A two-dimensional exciton near a dielectric interface

At the distance d = 0.5 begins a medium with 1/3 times the permittivity, so v = 1/r + 0.5/√(r² + 1). In excitonic units the relative motion in the continuum plane has H = −½∇² + V, with V = −v. Enclose E, the lowest level with angular momentum m = 3.

Bounds are rounded outwards (lower ones down, upper ones up), and coefficients so as to lower each tangent and raise the parabola. Gaps and percentages come from the printed numbers.

On radial functions, with measure r dr, H = −½(d²/dr² + (1/r)d/dr) + 4.5/r² + V. Near 0, v ≈ 1/r + 0.5, and far out v ≈ 1.5/r − 0.25/r³. Since V ≥ −1.5/r, the Coulomb level with no nodes, n = 7/2, gives E ≥ −1.5²/(2·3.5²) = −9/98. V is convex in 1/r, so it lies above its tangent at r = 8.2, −0.0009 − 1.49/r. Hence E ≥ −0.0009 − 1.49²/(2·3.5²) ≥ −0.0916. V is concave in r², so it lies below the parabola −0.2243 + 0.0007463r² that touches at r = 10. Its frequency is ω = √0.0014926, so E ≤ −0.2243 + 4ω ≤ −0.0697.

The positive function ψ = r³ (r + 0.27)^(0.02052) exp(−0.426r) has
  Hψ/ψ = V − 0.090738 + 1.225/r + 0.27474152/(r + 0.27) + 0.0100494648/(r + 0.27)².
Interval arithmetic shows that this exceeds −0.0917 everywhere, so by Barta's theorem E does too.
Some values, each from the unrounded v:
r | r·v | V | tangent | parabola | Hψ/ψ
0.3 | 1.14 | −3.81 | −4.97 | −0.224 | 0.693
0.9 | 1.33 | −1.48 | −1.66 | −0.224 | 0.0298
2 | 1.45 | −0.724 | −0.746 | −0.221 | −0.0789
5 | 1.49 | −0.298 | −0.299 | −0.206 | −0.0913
7 | 1.49 | −0.214 | −0.214 | −0.188 | −0.0913
9 | 1.50 | −0.166 | −0.166 | −0.164 | −0.0912
10 | 1.50 | −0.150 | −0.150 | −0.150 | −0.0911
20 | 1.50 | −0.0750 | −0.0754 | 0.0742 | −0.0909
50 | 1.50 | −0.0300 | −0.0307 | 1.64 | −0.0908

Temple's E ≥ ⟨H⟩ − variance/(ρ − ⟨H⟩) needs a floor ρ under all but one level of m = 3. The tangent at r = 13, with n = 9/2, gives −0.0003 − 1.496²/(2·4.5²) ≥ −0.0556. That is used as ρ. The trial φ = r³ (1 + (3/14)r)exp(−0.5r) has Hφ = r³ (1/7 − (3/112)r)exp(−0.5r) + (V + 1/r)φ, so ⟨H⟩ ≈ 0.09037 − 0.18139 = −0.09102, the first term being kinetic, with variance 1.97e-5. Subtracting 1.97e-5/0.0354 gives E ≥ −0.09158.

Lehmann's and Ritz's bounds from r³ (1 + (α − 2/7)r)exp(−αr), with a geometric sequence of α chosen afresh in each row. The moments (uncertified) are Ritz's, and the variance is that of the mixture with the highest Temple bound. Gaps are relative to the binding at the best upper bound.
functions | first α | ratio | ⟨r⟩ | ⟨v⟩ | variance | lower | upper | gap/binding | seconds, given the α
1 | 0.5 | – | 9.30 | 0.181 | 2.0e-5 | −0.09158 | −0.09101 | 0.0063 | 0.005
2 | 0.46 | 1.5 | 9.45 | 0.181 | 9.3e-7 | −0.091155 | −0.091128 | 3.0e-4 | 0.007
3 | 0.46 | 1.5 | 9.45 | 0.181 | 5.2e-7 | −0.0911359 | −0.0911282 | 8.4e-5 | 0.008
5 | 0.4 | 1.3 | 9.43 | 0.181 | 4.7e-7 | −0.09113103 | −0.09113023 | 8.8e-6 | 0.01
8 | 0.4 | 1.2 | 9.43 | 0.181 | 2.0e-9 | −0.0911307025 | −0.0911306946 | 8.7e-8 | 0.01

So −0.0911307025 ≤ E ≤ −0.0911306946. Half of the variance comes from r < 3.3 with one function, and from r < 18 with 8. Relative to the binding energy, the earlier lower bounds fall short of the best upper one by 0.77% (Coulomb), 0.51% (tangent) and 0.62% (Barta).

Varying d:
d | tangent | parabola | lower | upper
0.175 | −0.092 | −0.07 | −0.091746 | −0.091745
0.35 | −0.0918 | −0.0698 | −0.091481 | −0.091480
0.5 | −0.0916 | −0.0697 | −0.091131 | −0.091130
0.7 | −0.0911 | −0.0698 | −0.090519 | −0.090518
1.4 | −0.0888 | −0.0687 | −0.087574 | −0.087573